Inner projections for two particles in a one-dimensional trap, with van der Waals repulsion

Two particles in ℝ have H = ½(p₁² + p₂² + r₁² + r₂²) + V in oscillator units, with V = 50/r⁶ at distance r. E is the lowest level with odd relative parity (as for polarized fermions) and an unexcited centre of mass.

Bounds are rounded outwards (lower ones down, upper ones up). Gaps come from the printed numbers.

Write the state as f(r) times the free r exp(−r²/4). On f, H = 2 + K + V, and means ⟨…⟩ have the weight r² exp(−r²/2). Here Krᵏ = k rᵏ − k(k + 1) rᵏ⁻², so Kr = −2/r + r, Kr² = −6 + 2r² and Kr³ = −12r + 3r³. Its levels are 0, 2, 4, … ⟨Krᵏ⟩ = 0 and ⟨r⟩ = μ = 2√(2/π) ≈ 1.595769 give ⟨r⁻¹⟩ = (1/2)μ, ⟨r²⟩ = 3, ⟨r³⟩ = 4μ, ⟨r⁴⟩ = 15, ⟨r⁵⟩ = 24μ, ⟨r⁶⟩ = 105, ⟨r⁷⟩ = 192μ, ⟨r⁸⟩ = 945, ⟨r⁹⟩ = 1920μ, ⟨r¹⁰⟩ = 10395, ⟨r¹¹⟩ = 23040μ and ⟨r¹²⟩ = 135135.

Schwarz's inequality gives V ≥ |g⟩⟨g|/⟨g²/V⟩ for any g. Choosing g = (K − ε)f makes this weaker repulsion solvable: it lifts as many of K's levels above ε as the quadratic form G = ⟨fg⟩ + ⟨g²/V⟩ has negative directions. Try f = 1, with Kf = 0 and 1/V = r⁶/50:
⟨r⁶f²⟩ = ⟨r⁶⟩ = 105.
So G = (21/10)ε² − ε, negative from 0 to 0.476. Hence E − 2 ≥ 0.476.

At ε = 1.534, one level must be lifted:
f = 0.0072 − 0.78r + r² − 0.074r³
g = 1.56/r − 6.0110448 + 1.30452r + 0.466r² − 0.108484r³
⟨fg⟩ ≈ ⟨0.011232/r − 1.26008 + 6.258007r − 7.140655r² + 1.385076r³ + 0.454083r⁴ − 0.142968r⁵ + 0.008027816r⁶⟩ ≈ −1.6670
⟨g²/V⟩ ≈ ⟨0.048672r⁴ − 0.3750892r⁵ + 0.8040552r⁶ − 0.2845827r⁷ − 0.08477983r⁸ + 0.05040034r⁹ − 0.001317662r¹⁰ − 0.002022142r¹¹ + 0.0002353756r¹²⟩ ≈ 1.6647.
G ≈ −0.0023 < 0, so E − 2 ≥ 1.534. Bazley's projection on 1, 2, 4, 8 and 16 of K's eigenfunctions gives 0.476, 1.260, 1.522, 1.544 and 1.5874.

Building f from the first n of 1, r, r², …, with Rayleigh–Ritz in r², r³, r⁴, …, encloses E − 2. Gaps are relative to V's shift of this level, about 1.59.
n | lower | upper | gap | time
2 | 1.21 | 1.73 | 33% | 8 ms
3 | 1.39 | 1.70 | 19% | 9 ms
4 | 1.53 | 1.66 | 8.2% | 10 ms
6 | 1.569 | 1.603 | 2.1% | 20 ms
8 | 1.583 | 1.598 | 0.94% | 30 ms
12 | 1.5887 | 1.5915 | 0.18% | 70 ms
16 | 1.58985 | 1.59035 | 0.031% | 0.11 s
24 | 1.590109 | 1.590134 | 0.0016% | 0.23 s
So 3.590109 ≤ E ≤ 3.590134.